Magnetization curves of an Ising model on the fcc lattice of corners and face centres, with J₁, J₁′, J₂ and J₂′

The infinite fcc lattice of corners and face centres consists of the integer points (x, y, z) with no odd coordinate (type A) or two (type B), with metric R² = x² + y² + z². Each site has a spin σ = ±1, and H = Σ J σᵢσⱼ, counting each pair once, with couplings labelled by symmetry class.

class | R² | example | pairs per site
1 | 2 | (0,0,0) to (1,1,0), A–B | 3
1′ | 2 | (1,1,0) to (1,0,1), B–B | 3
2 | 4 | (−1,1,0) to (1,1,0), B–B, ends share 2 class-1 neighbours | 3/2
2′ | 4 | (0,0,0) to (2,0,0), A–A | 3/4

Bound the least energy per site E₀ at each magnetization M from 0 to 1, for (J₁, J₁′, J₂, J₂′) = (5, 2, 3, 2), (20, 6, 11, 10) and (5, 4, 4, 3).

With spatial averages M = ⟨σ⟩ and C = ⟨σᵢσⱼ⟩, the energy per site is E = 3J₁C₁ + 3J₁′C₁′ + (3/2)J₂C₂ + (3/4)J₂′C₂′. An inequality that holds in every state of a small cluster can be averaged over all the cluster's symmetry images. That makes it a linear constraint on these moments in any configuration, periodic or not. Below, a, b, c, … are the values on a cluster's sites, in order, and brackets give the classes of their pairs. Coexisting domains of two structures attain the chord between their points (M, E). Kanamori's method proves a chord to be E₀ by writing E minus the chord as a sum of nonnegative terms. Overall M = (M_A + 3M_B)/4.

For (5, 2, 3, 2), E = 15C₁ + 6C₁′ + (9/2)C₂ + (3/2)C₂′. A search of periodic cells suggests these structures, with moments (M_A, M_B, C₁, C₁′, C₂, C₂′):
I: σ = +1 only at (0,0,0), (2,0,0), (0,2,0), (2,2,0), (3,3,0), (0,1,1), (2,1,1), (0,0,2), (2,0,2), (0,2,2), (2,2,2), (3,3,2), (1,0,3), (1,2,3), with periods (4,0,0), (0,4,0), (0,0,4) (32-site cell); (1, −1/2, −1/2, 0, 0, 1); M = −1/8, E = −6
II: σ = −1 only at (0,0,0), (2,0,0), (0,2,0), (2,2,0), (3,3,0), (0,1,1), (2,1,1), (0,0,2), (2,0,2), (0,2,2), (2,2,2), (3,3,2), (1,0,3), (1,2,3), with periods (4,0,0), (0,4,0), (0,0,4) (32-site cell); (−1, 1/2, −1/2, 0, 0, 1); M = 1/8, E = −6
III: σ = −1 on type A and σ = +1 on type B; (−1, 1, −1, 1, 1, 1); M = 1/2, E = −3
IV: σ = −1 only at (0,0,0), with periods (2,2,0), (2,0,2), (0,2,2) (8-site cell); (0, 1, 0, 1, 1, −1); M = 3/4, E = 9
V: σ = +1 everywhere; (1, 1, 1, 1, 1, 1); M = 1, E = 27

On the right triangle a (0,0,0), b (−1,1,0), c (1,1,0) [types ABB; ab, ac in class 1; bc in 2], ⟨(a+b+c)²⟩ = 3 + 4C₁ + 2C₂ ≥ 1, as the sum is odd, so L₁ = 1 + 2C₁ + C₂ ≥ 0.
On the 5-site cluster a (1,0,−1), b (1,−1,0), c (0,0,0), d (1,1,0), e (1,0,1) [types BBABB; ac, bc, cd, ce in 1; ab, ad, be, de in 1′; ae, bd in 2], ⟨(a+b+c+d+e)²⟩ = 5 + 8C₁ + 8C₁′ + 4C₂ ≥ 1, so L₂ = 1 + 2C₁ + 2C₁′ + C₂ ≥ 0.
On a (1,−1,0), b (0,0,0), c (2,0,0), d (1,1,0), e (1,0,1) [types BAABB; ab, ac, bd, be, cd, ce in 1; ae, de in 1′; ad in 2; bc in 2′], ⟨(a+b+c+d+e)²⟩ = 5 + 12C₁ + 4C₁′ + 2C₂ + 2C₂′ ≥ 1, so L₃ = 2 + 6C₁ + 2C₁′ + C₂ + C₂′ ≥ 0.
Chord I–II is exact, as E + 6 = (3/2)L₁ + (3/2)L₂ + (3/2)L₃ ≥ 0.
On the regular octahedron a (1,0,−1), b (1,−1,0), c (0,0,0), d (2,0,0), e (1,1,0), f (1,0,1) [types BBAABB; ac, ad, bc, bd, ce, cf, de, df in 1; ab, ae, bf, ef in 1′; af, be in 2; cd in 2′], ⟨(a+b+c+d+e+f−1)²⟩ = 7 − 4M_A − 8M_B + 16C₁ + 8C₁′ + 4C₂ + 2C₂′ ≥ 1, so L₄ = 3 − 2M_A − 4M_B + 8C₁ + 4C₁′ + 2C₂ + C₂′ ≥ 0.
Chord II–III is exact, as E − (8M − 7) = (3/2)L₁ + (3/2)L₄ + (1 + M_A) ≥ 0.
On (0,0,0), (1,1,0) [types AB; in class 1], L₅ = ⟨(1−a)(1−b)⟩ = 1 − M_A − M_B + C₁ ≥ 0.
On (−1,1,0), (1,1,0) [types BB; in class 2], L₆ = ⟨(1−a)(1−b)⟩ = 1 − 2M_B + C₂ ≥ 0.
On (1,1,0), (1,0,1) [types BB; in class 1′], L₇ = ⟨(1−a)(1−b)⟩ = 1 − 2M_B + C₁′ ≥ 0.
On (0,0,0), (2,0,0) [types AA; in class 2′], L₈ = ⟨(1+a)(1+b)⟩ = 1 + 2M_A + C₂′ ≥ 0.
Chord III–IV is exact, as E − (48M − 27) = 15L₅ + (9/2)L₆ + 6L₇ + (3/2)L₈ ≥ 0.
On the sites of L₈, L₉ = ⟨(1−a)(1−b)⟩ = 1 − 2M_A + C₂′ ≥ 0.
Chord IV–V is exact, as E − (72M − 45) = 15L₅ + (9/2)L₆ + 6L₇ + (3/2)L₉ + 18(1 − M_B) ≥ 0.

So in a field, with energy E − hM, M = 1/8 for 0 < h < 8, M = 1/2 for 8 < h < 48, M = 3/4 for 48 < h < 72 and M = 1 for h > 72. A linear program at fixed M also bounds E₀, starting from the range that the one-site moments leave each term alone (Fréchet's inequalities). The table gives its bound at the M of II, III and IV as larger clusters are admitted, and the worst gap there, relative to the 39/4 by which III beats a random arrangement with the same M, which has E = 27/4.

M | 1/8 | 1/2 | 3/4 | gap
each term alone (Fréchet) | −21 | −3 | 9 | 154%
plus L on ≤ 3 sites | −15 | −3 | 9 | 92%
plus L on ≤ 5 sites | −6 | −3 | 9 | 0
plus L on ≤ 6 sites | −6 | −3 | 9 | 0

For (20, 6, 11, 10), E = 60C₁ + 18C₁′ + (33/2)C₂ + (15/2)C₂′. The candidates are:
VI: σ = −1 only where x − y + z ≡ 0 mod 4 (8-site cell); (0, 0, 0, 0, −1, −1); M = 0, E = −24
III: M = 1/2, E = −18
IV: M = 3/4, E = 27
V: M = 1, E = 102

Chord VI–III is exact, as E − (12M − 24) = (15/2)L₁ + (9/2)L₃ + (9/4)L₄ + (3/4)L₈ ≥ 0.
Chord III–IV is exact, as E − (180M − 108) = 60L₅ + (33/2)L₆ + 18L₇ + (15/2)L₈ + 6(1 − M_B) ≥ 0.
Chord IV–V is exact, as E − (300M − 198) = 60L₅ + (33/2)L₆ + 18L₇ + (15/2)L₉ + 96(1 − M_B) ≥ 0.
So M = 0 for 0 < h < 12, M = 1/2 for 12 < h < 180, M = 3/4 for 180 < h < 300 and M = 1 for h > 300.

For (5, 4, 4, 3), E = 15C₁ + 12C₁′ + 6C₂ + (9/4)C₂′. The candidates are:
VI: M = 0, E = −33/4
VII: σ = −1 only at (0,0,0), (2,2,0), (3,3,0), (0,1,1), (2,1,1), (2,0,2), (0,2,2), (3,3,2), (1,0,3), (1,2,3), with periods (4,0,0), (0,4,0), (0,0,4) (32-site cell); (0, 1/2, 0, 0, 0, −1); M = 3/8, E = −9/4
IV: M = 3/4, E = 63/4
V: M = 1, E = 141/4

On the square a (1,0,−1), b (1,−1,0), c (1,1,0), d (1,0,1) [types BBBB; ab, ac, bd, cd in 1′; ad, bc in 2], ⟨(a+b+c+d−1)²⟩ = 5 − 8M_B + 8C₁′ + 4C₂ ≥ 1, so L₁₀ = 1 − 2M_B + 2C₁′ + C₂ ≥ 0.
Chord VI–VII is exact, as E − (16M − 33/4) = (15/8)L₄ + (1/8)L₉ + (9/4)L₁₀ + (1/4)(1 + C₂′) ≥ 0.
On the sites of L₄, ⟨(a+b+c+d+e+f−3)²⟩ = 15 − 12M_A − 24M_B + 16C₁ + 8C₁′ + 4C₂ + 2C₂′ ≥ 1, so L₁₁ = 7 − 6M_A − 12M_B + 8C₁ + 4C₁′ + 2C₂ + C₂′ ≥ 0.
Chord VII–IV is exact, as E − (48M − 81/4) = (9/4)L₆ + (9/2)L₇ + (3/8)L₉ + (15/8)L₁₁ ≥ 0.
Chord IV–V is exact, as E − (78M − 171/4) = 15L₅ + 6L₆ + 12L₇ + (9/4)L₉ + (15/2)(1 − M_B) ≥ 0.
So M = 0 for 0 < h < 16, M = 3/8 for 16 < h < 48, M = 3/4 for 48 < h < 78 and M = 1 for h > 78.

The searches whose results were kept took 0.04 s, with candidate clusters and inequalities already listed.